One electron on the bare nuclei of C₅H₈ (SMILES C=CC1CC1)

The 13 nuclei of C₅H₈ are fixed by this idealized Z-matrix, in bohr and degrees:
C1
C2 C1 2.55
C3 C2 2.75 C1 126
C4 C3 2.85 C2 119 C1 −70
C5 C4 2.85 C3 60 C2 −110
H6 C1 2.05 C2 121 C3 180
H7 C1 2.05 C2 121 C3 0
H8 C2 2.05 C1 118 H6 0
H9 C3 2.05 C2 114 C1 75
H10 C4 2.05 C3 119 C5 105
H11 C4 2.05 C3 118 C5 −110
H12 C5 2.05 C3 118 C4 110
H13 C5 2.05 C3 119 C4 −105
One nonrelativistic electron in ℝ³ has H = −½Δ − Σ Zᵢ/rᵢ in atomic units. We enclose the deepest levels of this ion, C₅H₈³⁷⁺.

Bounds are rounded outwards (lower ones down, upper ones up). Percentages come from the printed numbers.

Near a nucleus Z, the other 12 attract by Φ + U₁ + U₂ + …, where the multipole Uₗ has the angular mean square (Mₗrˡ)²/(2l+1), so M₁ is the field. Its 1s level should be near e = −Z²/2 − Φ. Distances are shown rounded, but all sums use them unrounded.
C1: Φ = 6/2.55 + 6/4.72 + 6/6.22 + 6/7.10 + 2×1/2.05 + 1/3.95 + 1/5.62 + 1/6.12 + 1/7.61 + 1/8.83 + 1/7.53 ≈ 7.381, so e ≈ −25.381. The fields, 0.92 from C2, 0.27 from C3, 0.24 from H6, 0.24 from H7 and 8 more, combine to M₁ = 1.30; M₂ = 0.449 and M₃ = 0.212.
C2: Φ = 6/2.55 + 6/2.75 + 6/4.83 + 6/4.85 + 2×1/4.01 + 1/2.05 + 1/4.04 + 1/5.22 + 1/6.50 + 1/6.53 + 1/5.26 ≈ 8.937, so e ≈ −26.937. The fields, 0.92 from C1, 0.79 from C3, 0.26 from C4, 0.25 from C5 and 8 more, combine to M₁ = 0.899; M₂ = 0.526 and M₃ = 0.251.
C3: Φ = 6/4.72 + 6/2.75 + 2×6/2.85 + 1/6.57 + 1/5.24 + 1/4.09 + 1/2.05 + 2×1/4.24 + 2×1/4.22 ≈ 9.684, so e ≈ −27.684. The fields, 0.79 from C2, 0.74 from C4, 0.74 from C5, 0.27 from C1 and 8 more, combine to M₁ = 0.967; M₂ = 0.406 and M₃ = 0.243.
C4: Φ = 6/6.22 + 6/4.83 + 2×6/2.85 + 1/8.09 + 1/6.20 + 1/6.17 + 1/4.20 + 2×1/2.05 + 1/4.26 + 1/4.18 ≈ 8.554, so e ≈ −26.554. The fields, 0.74 from C3, 0.74 from C5, 0.26 from C2, 0.24 from H10 and 8 more, combine to M₁ = 1.44; M₂ = 0.328 and M₃ = 0.193.
C5: Φ = 6/7.10 + 6/4.85 + 2×6/2.85 + 1/8.74 + 1/7.77 + 1/5.32 + 2×1/4.18 + 1/4.26 + 2×1/2.05 ≈ 8.412, so e ≈ −26.412. The fields, 0.74 from C3, 0.74 from C4, 0.25 from C2, 0.24 from H12 and 8 more, combine to M₁ = 1.47; M₂ = 0.345 and M₃ = 0.193.

Cutting space into disjoint balls and their exterior, with Neumann conditions, lowers every level. For a nucleus alone in a ball of radius d, the slopes of hydrogen's regular s and p solutions at Zd give floors, in units of Z²: C (d = 0.9) has its first two levels above −0.504×36 and −0.183×36; H (d = 0.6) has no level under −2.557. In C3's ball the others attract by at most Σ Z/(distance − 0.9) ≈ 6/3.82 + 6/1.85 + 2×6/1.95 + 1/5.67 + 1/4.34 + 1/3.19 + 1/1.15 + 2×1/3.34 + 2×1/3.32, which rounds up to 13.8. The exterior's potential is harmonic, so it is lowest on some ball's surface. For each ball, here are that attraction, the floors under its first two levels, and the floor under the potential on its surface.
ball | others | first | second | surface
C1 | 10.2 | −28.4 | −16.8 | −16.9
C2 | 12.6 | −30.8 | −19.2 | −19.3
C3 | 13.8 | −32.0 | −20.4 | −20.5
C4 | 12.0 | −30.2 | −18.6 | −18.7
C5 | 11.8 | −30.0 | −18.4 | −18.5
H9 (the worst H) | 11.9 | −14.5 | – | −13.6
So at most 5 levels lie under ρ = −20.5, set by C3's surface, and the ground energy is at least −32, against −722 for the united atom.

With that count, Temple's lower bound lies about σ²/(−20.5 − e) under the energy of a trial function with variance σ². A plain 1s has σ² ≈ M₁²/Z² + 9M₂²/2Z⁴ + 45M₃²/Z⁶. The factor 1 + Σ Uₗ(1/(lZ²) + r/((l+1)Z)), over l ≤ L, cancels those multipoles and gains about 9M₁²/4Z⁴ + 15M₂²/2Z⁶ + 525M₃²/8Z⁸.
C1: σ² ≈ 1.30²/36 + 0.449²/288 + 0.212²/1037 ≈ 0.048, and with every remainder bounded it is at most 0.049, costing 0.049/4.88 = 0.010. Polarizing gains 0.0029 + 3.2×10⁻⁵ + 1.8×10⁻⁶, and leaves σ² ≤ 0.0012, 0.00017, 9.9×10⁻⁵ for L = 1, 2, 3.
C2: σ² ≈ 0.899²/36 + 0.526²/288 + 0.251²/1037 ≈ 0.023, and with every remainder bounded it is at most 0.024, costing 0.024/6.44 = 0.0037. Polarizing gains 0.0014 + 4.4×10⁻⁵ + 2.5×10⁻⁶, and leaves σ² ≤ 0.0012, 0.00011, 2.8×10⁻⁵ for L = 1, 2, 3.
C3: σ² ≈ 0.967²/36 + 0.406²/288 + 0.243²/1037 ≈ 0.027, and with every remainder bounded it is at most 0.027, costing 0.027/7.18 = 0.0038. Polarizing gains 0.0016 + 2.6×10⁻⁵ + 2.3×10⁻⁶, and leaves σ² ≤ 0.00069, 0.00011, 2.9×10⁻⁵ for L = 1, 2, 3.
C4: σ² ≈ 1.44²/36 + 0.328²/288 + 0.193²/1037 ≈ 0.058, and with every remainder bounded it is at most 0.059, costing 0.059/6.05 = 0.0098. Polarizing gains 0.0036 + 1.7×10⁻⁵ + 1.5×10⁻⁶, and leaves σ² ≤ 0.00081, 0.00017, 0.00013 for L = 1, 2, 3.
C5: σ² ≈ 1.47²/36 + 0.345²/288 + 0.193²/1037 ≈ 0.060, and with every remainder bounded it is at most 0.061, costing 0.061/5.91 = 0.010. Polarizing gains 0.0038 + 1.9×10⁻⁵ + 1.5×10⁻⁶, and leaves σ² ≤ 0.00089, 0.00019, 0.00014 for L = 1, 2, 3.

Lehmann's method treats the 5 functions together: if (H−λ)(H−ρ) is negative on the span of m of them, m levels lie between λ and ρ. Terms between sites are bounded by Cauchy–Schwarz. This and Ritz's upper bounds take 0.7 s of interval arithmetic. The table has each level's enclosure without polarization, its widths before rounding as L grows, and the best enclosure.
level | near | L=0 | widths at L=1, 2, 3 | best | width/Φ
1 | C3 | [−27.6874, −27.6835] | 0.0001, 1×10⁻⁵, 4×10⁻⁶ | [−27.685214, −27.685208] | 6×10⁻⁵%
2 | C2 | [−26.9411, −26.9373] | 0.0002, 2×10⁻⁵, 5×10⁻⁶ | [−26.938823, −26.938817] | 7×10⁻⁵%
3 | C4 | [−26.5636, −26.5539] | 0.0001, 3×10⁻⁵, 2×10⁻⁵ | [−26.55755, −26.55752] | 0.0004%
4 | C5 | [−26.423, −26.412] | 0.0001, 3×10⁻⁵, 2×10⁻⁵ | [−26.41623, −26.41620] | 0.0004%
5 | C1 | [−25.3910, −25.3810] | 0.0002, 3×10⁻⁵, 2×10⁻⁵ | [−25.38407, −25.38404] | 0.0004%

The C levels spread over at least 2.30, from C3 up to C1. To more digits C5's e is in [−26.4124122, −26.4124121], so level 4 lies between 0.00378 and 0.00382 below it. The balls' −32 was 16% too low.